A lower bound worked in full for BCO with B–C–O at 90°, (3e, 4o)

The model geometry is Cs, with these bond lengths in Å: B–C 1.59; C–O 1.15. Angle: O–C–B 157°. From there the angle B–C–O is set to 90°. H is the Coulomb Hamiltonian of 3 electrons in the 4 natural orbitals of a ²A′ CASSCF/def2-SVP solution, with 8 inner orbitals (8 a′) kept full.

Orbitals (Cs labels; main atomic weights; outer means beyond the valence shells):
1 (a″): π(C–O); O 2p 67%, C 2p 30%
2 (a′): in-plane π*(C–O); C 2p 54%, O 2p 20%
3 (a″): π*(C–O); C 2p 59%, O 2p 31%
4 (a″): outer

With E_pq = Σ_σ a†_pσ a_qσ, and leaving out the constant energy of the nuclei and inner orbitals, H = Σ h_pq E_pq + ½ Σ (pq|rs)(E_pq E_rs − δ_qr E_ps). The integrals below, rounded to whole millihartrees (mEh), define this finite model, whose lower bounds say nothing about the continuum. Those not related to them by permutation symmetry are zero.
h₁₁ = −1659, h₂₂ = −1229, h₃₃ = −1171, h₄₄ = −183, h₁₃ = 121, h₁₄ = −169, h₃₄ = −100
(11|11) = 604, (22|22) = 486, (33|33) = 587, (44|44) = 494, (11|22) = 420, (11|33) = 571, (11|44) = 526, (22|33) = 453, (22|44) = 379, (33|44) = 491
(12|12) = 12, (13|13) = 174, (14|14) = 86, (23|23) = 22, (24|24) = 5, (34|34) = 48
(11|13) = −124, (11|14) = 106, (11|34) = −20, (12|23) = 6, (12|24) = 3, (13|14) = −16, (13|22) = 16, (13|33) = −77, (13|34) = 62, (13|44) = −90, (14|22) = 74, (14|33) = 115, (14|34) = −12, (14|44) = 73, (22|34) = 24, (23|24) = 3, (33|34) = −3, (34|44) = −4

Enclose its lowest doublet energy E by a trial state and a certificate short enough to check.

Energy bounds are rounded outwards (lower ones down, upper ones up), and floors on eigenvalues and the certificate's constant are rounded down. Gaps come from the printed energies.

The determinant Φ with occupations |2100⟩ has E₀ = 2h₁₁ + h₂₂ + (11|11) + 2(11|22) − (12|12) = −3115. These orthogonal functions have its spin:
E₃₁²Φ/2, with coupling to Φ (13|13) = 174, lies −2h₁₁ + 2h₃₃ − (11|11) + (33|33) − 2(11|22) + 2(22|33) + (12|12) − (23|23) = 1015 above it
E₄₁²Φ/2, with coupling to Φ (14|14) = 86, lies −2h₁₁ + 2h₄₄ − (11|11) + (44|44) − 2(11|22) + 2(22|44) + (12|12) − (24|24) = 2767 above it
On Φ and these, H − E₀ has the lower triangle [0; 174, 1015; 86, 48, 2767]. The coefficients 1, −0.17, −0.03 give E ≤ −3115 − 32.0066/1.0298 ≤ −3146.08. Full CI, which is numerically exact, gives E ≤ −3146.335, so the correlation energy E₀ − E is 31.335 mEh.

On 3 electrons, H is a sum over pairs of K = (h + h′)/2 + v, where h and h′ act on the pair's two electrons and v is their repulsion. A doublet has on average 1.5 singlet and 1.5 triplet pairs. Each costs at least K's lowest eigenvalue for its spin (the D condition). The normalized pair 11 has 2×(−1659)/2 + 604 = −1055.0, and 12 has (−1659 − 1229)/2 + 420 ± 12. Here are K's blocks, as rounded lower triangles, each with a floor on its eigenvalues that was proved by exact elimination.
Singlet 11, 13, 14, 22, 33, 34, 44: [−1055.0; −89.8, −670.0; 30.4, −86.0, −309.0; 12.0, 8.5, 4.2, −743.0; 174.0, −23.3, 87.7, 22.0, −584.0; −22.6, 92.5, −41.5, 4.2, −75.0, −138.0; 86.0, −17.0, −16.3, 5.0, 48.0, −76.4, 311.0] ≥ −1129.3
Singlet 12, 23, 24: [−1012.0; 82.5, −725.0; −7.5, −23.0, −322.0] ≥ −1034.1
Triplet 12, 23, 24: [−1036.0; −70.5, −769.0; 13.5, −29.0, −332.0] ≥ −1053.6
Triplet 13, 14, 34: [−1018.0; −54.0, −481.0; 31.5, −17.5, −234.0] ≥ −1024.5
So E ≥ −1.5×1129.3 − 1.5×1053.6 ≥ −3274.4, a gap of 409% of the correlation energy.

Holes give the Q condition. The full shell has the Fock elements F₁₁ = −1659 + 604 + 2×420 − 12 + 2×571 − 174 + 2×526 − 86 = 1707, F₂₂ = −1229 + 486 + 2×420 − 12 + 2×453 − 22 + 2×379 − 5 = 1722, F₃₃ = −1171 + 587 + 2×571 − 174 + 2×453 − 22 + 2×491 − 48 = 2202, F₄₄ = −183 + 494 + 2×526 − 86 + 2×379 − 5 + 2×491 − 48 = 2964, F₁₃ = −222, F₁₄ = 323 and F₃₄ = −86, and the energy tr(h + F) = 4353. Its 5 holes have −F for h and the same repulsion, and form 4 singlet and 6 triplet pairs.
Singlet 11, 13, 14, 22, 33, 34, 44: [−249.5; −96.9, −232.3; 35.7, −14.5, −555.8; 12.0, 8.5, 4.2, −375.0; 174.0, −30.4, 87.7, 22.0, −514.0; −22.6, 96.3, −46.5, 4.2, 26.2, −752.5; 86.0, −17.0, −11.0, 5.0, 48.0, 24.7, −988.0] ≥ −1003.1
Singlet 12, 23, 24: [−425.3; 77.5, −506.0; −3.8, 48.5, −787.5] ≥ −796.5
Triplet 12, 23, 24: [−449.3; −65.5, −550.0; 9.8, 42.5, −797.5] ≥ −805.9
Triplet 13, 14, 34: [−580.3; 17.5, −727.8; 27.8, −22.5, −848.5] ≥ −856.0
So E ≥ 4353 − 4×1003.1 − 6×856.0 = −4795.4, a gap of 5263%.

Subtracting squares first does better. Let γ_pq = ⟨E_pq⟩ and Γ_pq,rs = Σ_στ ⟨a†_pσ a†_qτ a_sτ a_rσ⟩ = Γ_qp,sr = Γ_rs,pq in a real state, so that ⟨H⟩ = Σ h_pq γ_pq + ½ Σ (pr|qs) Γ_pq,rs. ‖B‖² is ⟨B†B⟩ summed over any spin components, P†_pq = a†_p↑a†_q↓ + a†_q↑a†_p↓ (one term if p = q), and σ_pq = a†_p σ a_q with Pauli's matrices.
s₁ = ‖σ₁₁ + 0.03σ₁₄ + 0.01σ₂₂‖² = 3γ₁₁ + 0.0003γ₂₂ + 0.0027γ₄₄ + 0.18γ₁₄ − 3Γ₁₁,₁₁ − 0.02Γ₁₂,₁₂ − 0.04Γ₁₂,₂₁ − 0.0018Γ₁₄,₁₄ − 0.0009Γ₁₄,₄₁ − 0.0003Γ₂₂,₂₂ − 0.18Γ₁₁,₁₄ − 0.0012Γ₁₂,₂₄ − 0.0006Γ₁₂,₄₂
s₂ = ‖P†₁₁ − 0.44P†₁₃ + 0.17P†₃₃ + 0.03P†₄₄‖² = 1.417 − 1.1936γ₁₁ − 0.2225γ₃₃ − 0.0009γ₄₄ + 1.0296γ₁₃ + 0.5Γ₁₁,₁₁ + 0.1936Γ₁₃,₁₃ + 0.1936Γ₁₃,₃₁ + 0.01445Γ₃₃,₃₃ + 0.00045Γ₄₄,₄₄ − 0.88Γ₁₁,₁₃ + 0.17Γ₁₁,₃₃ + 0.03Γ₁₁,₄₄ − 0.1496Γ₁₃,₃₃ − 0.0264Γ₁₃,₄₄ + 0.0051Γ₃₃,₄₄
s₃ = ‖σ₁₃ − 0.17σ₃₁ − 0.04σ₂₂‖² = 0.0867γ₁₁ + 0.0048γ₂₂ + 3γ₃₃ − 2.0578Γ₁₃,₁₃ − 1.0289Γ₁₃,₃₁ − 0.0048Γ₂₂,₂₂ + 1.02Γ₁₁,₃₃ + 0.1328Γ₁₂,₂₃ + 0.0664Γ₁₂,₃₂
s₄ = ‖P†₁₃ + 0.43P†₁₁ + 0.07P†₃₃ + 0.01P†₄₄‖² = 2.1899 − 1.1849γ₁₁ − 1.0049γ₃₃ − 0.0001γ₄₄ − γ₁₃ + 0.09245Γ₁₁,₁₁ + Γ₁₃,₁₃ + Γ₁₃,₃₁ + 0.00245Γ₃₃,₃₃ + 0.00005Γ₄₄,₄₄ + 0.86Γ₁₁,₁₃ + 0.0301Γ₁₁,₃₃ + 0.0043Γ₁₁,₄₄ + 0.14Γ₁₃,₃₃ + 0.02Γ₁₃,₄₄ + 0.0007Γ₃₃,₄₄
s₅ = ‖σ₁₄ − 0.03σ₁₁ − 0.03σ₄₁‖² = 0.0054γ₁₁ + 3γ₄₄ − 0.18γ₁₄ − 0.0027Γ₁₁,₁₁ − 2.0018Γ₁₄,₁₄ − 1.0009Γ₁₄,₄₁ + 0.1746Γ₁₁,₁₄ + 0.18Γ₁₁,₄₄
s₆ = ‖P†₂₂ + 0.28P†₁₁‖² = 1.0784 − 0.0784γ₁₁ − γ₂₂ + 0.0392Γ₁₁,₁₁ + 0.5Γ₂₂,₂₂ + 0.28Γ₁₁,₂₂
s₇ = ‖σ₃₄ − 0.61σ₃₃ + 0.16σ₄₃‖² = 1.1931γ₃₃ + 3γ₄₄ − 3.66γ₃₄ − 1.1163Γ₃₃,₃₃ − 2.0512Γ₃₄,₃₄ − 1.0256Γ₃₄,₄₃ + 4.2456Γ₃₃,₃₄ − 0.96Γ₃₃,₄₄
s₈ = ‖σ₃₃ + 0.6σ₃₄ + 0.1σ₄₃‖² = 3.03γ₃₃ + 1.08γ₄₄ + 3.6γ₃₄ − 3Γ₃₃,₃₃ − 0.74Γ₃₄,₃₄ − 0.37Γ₃₄,₄₃ − 4.2Γ₃₃,₃₄ − 0.36Γ₃₃,₄₄

In ⟨H⟩ − 40.7s₁ − 347s₂ − 80.8s₃ − 64s₄ − 266.6s₅ − 28.1s₆ − 38s₇ − 7s₈, these coefficients change:
constant: −1.417×347 − 2.1899×64 − 1.0784×28.1 ≥ −662.16
γ₁₁: −1659 − 3×40.7 + 1.1936×347 − 0.0867×80.8 + 1.1849×64 − 0.0054×266.6 + 0.0784×28.1 ≈ −1297.33
γ₂₂: −1229 − 0.0003×40.7 − 0.0048×80.8 + 28.1 ≈ −1201.3
γ₃₃: −1171 + 0.2225×347 − 3×80.8 + 1.0049×64 − 1.1931×38 − 3.03×7 ≈ −1338.43
γ₄₄: −183 − 0.0027×40.7 + 0.0009×347 + 0.0001×64 − 3×266.6 − 3×38 − 1.08×7 ≈ −1104.15
γ₁₃: 242 − 1.0296×347 + 64 ≈ −51.27
γ₁₄: −338 − 0.18×40.7 + 0.18×266.6 ≈ −297.34
γ₃₄: −200 + 3.66×38 − 3.6×7 = −86.12
Γ₁₁,₁₁: 302 + 3×40.7 − 0.5×347 − 0.09245×64 + 0.0027×266.6 − 0.0392×28.1 ≈ 244.3
Γ₁₂,₁₂: 420 + 0.02×40.7 ≈ 420.81
Γ₁₂,₂₁: 12 + 0.04×40.7 ≈ 13.63
Γ₁₃,₁₃: 571 − 0.1936×347 + 2.0578×80.8 − 64 ≈ 606.09
Γ₁₃,₃₁: 174 − 0.1936×347 + 1.0289×80.8 − 64 ≈ 125.96
Γ₁₄,₁₄: 526 + 0.0018×40.7 + 2.0018×266.6 ≈ 1059.75
Γ₁₄,₄₁: 86 + 0.0009×40.7 + 1.0009×266.6 ≈ 352.88
Γ₂₂,₂₂: 243 + 0.0003×40.7 + 0.0048×80.8 − 0.5×28.1 ≈ 229.35
Γ₃₃,₃₃: 293.5 − 0.01445×347 − 0.00245×64 + 1.1163×38 + 3×7 ≈ 351.75
Γ₃₄,₃₄: 491 + 2.0512×38 + 0.74×7 ≈ 574.13
Γ₃₄,₄₃: 48 + 1.0256×38 + 0.37×7 ≈ 89.56
Γ₄₄,₄₄: 247 − 0.00045×347 − 0.00005×64 ≈ 246.84
Γ₁₁,₁₃: −248 + 0.88×347 − 0.86×64 = 2.32
Γ₁₁,₁₄: 212 + 0.18×40.7 − 0.1746×266.6 ≈ 172.78
Γ₁₁,₂₂: 12 − 0.28×28.1 ≈ 4.13
Γ₁₁,₃₃: 174 − 0.17×347 − 1.02×80.8 − 0.0301×64 ≈ 30.67
Γ₁₁,₄₄: 86 − 0.03×347 − 0.0043×64 − 0.18×266.6 ≈ 27.33
Γ₁₂,₂₃: 12 − 0.1328×80.8 ≈ 1.27
Γ₁₂,₂₄: 6 + 0.0012×40.7 ≈ 6.05
Γ₁₂,₃₂: 32 − 0.0664×80.8 ≈ 26.63
Γ₁₂,₄₂: 148 + 0.0006×40.7 ≈ 148.02
Γ₁₃,₃₃: −154 + 0.1496×347 − 0.14×64 ≈ −111.05
Γ₁₃,₄₄: −24 + 0.0264×347 − 0.02×64 ≈ −16.12
Γ₃₃,₃₄: −6 − 4.2456×38 + 4.2×7 ≈ −137.93
Γ₃₃,₄₄: 48 − 0.0051×347 − 0.0007×64 + 0.96×38 + 0.36×7 ≈ 85.19
Sharing each, unrounded, among its equal moments gives new integrals, and a new K.
Singlet 11, 13, 14, 22, 33, 34, 44: [−808.73; −16.49, −585.83; 17.05, −57.53, 211.89; 4.13, 8.49, 4.24, −742.60; 30.67, −96.65, 87.68, 22.00, −634.93; −22.63, 102.67, −114.82, 4.24, −127.98, −557.60; 27.33, −11.40, −1.89, 5.00, 85.19, −36.10, −610.47] ≥ −815.09
Singlet 12, 23, 24: [−814.87; 1.13, −794.86; 2.70, 5.47, −768.73] ≥ −815.07
Triplet 12, 23, 24: [−842.13; 0.14, −838.86; 3.35, −0.53, −778.73] ≥ −842.32
Triplet 13, 14, 34: [−837.74; −25.53, −493.86; 21.33, −90.82, −736.73] ≥ −842.25
So E ≥ −662.16 − 1.5×815.09 − 1.5×842.32 ≥ −3148.28, a gap of 6.2%, and with the short trial state −3148.28 ≤ E ≤ −3146.08.

What each square buys, with the weights optimized afresh each time:
square | E ≥ with those up to it | E ≥ with all but it
s₁ | −3234.0 | −3231.0
s₂ | −3170.5 | −3231.0
s₃ | −3154.1 | −3152.6
s₄ | −3152.0 | −3152.7
s₅ | −3149.5 | −3150.9
s₆ | −3148.9 | −3148.8
s₇ | −3148.4 | −3148.8
s₈ | −3148.3 | −3148.4

A semidefinite program over all squares of aa, a†a† and a†a (DQG) certifies −3146.677 (a gap of 1.1%, in 0.02 s). Adding T1 and T2′, the sums of two squares of cubic operators whose three-electron terms cancel, gives −3146.336 (exact but for rounding).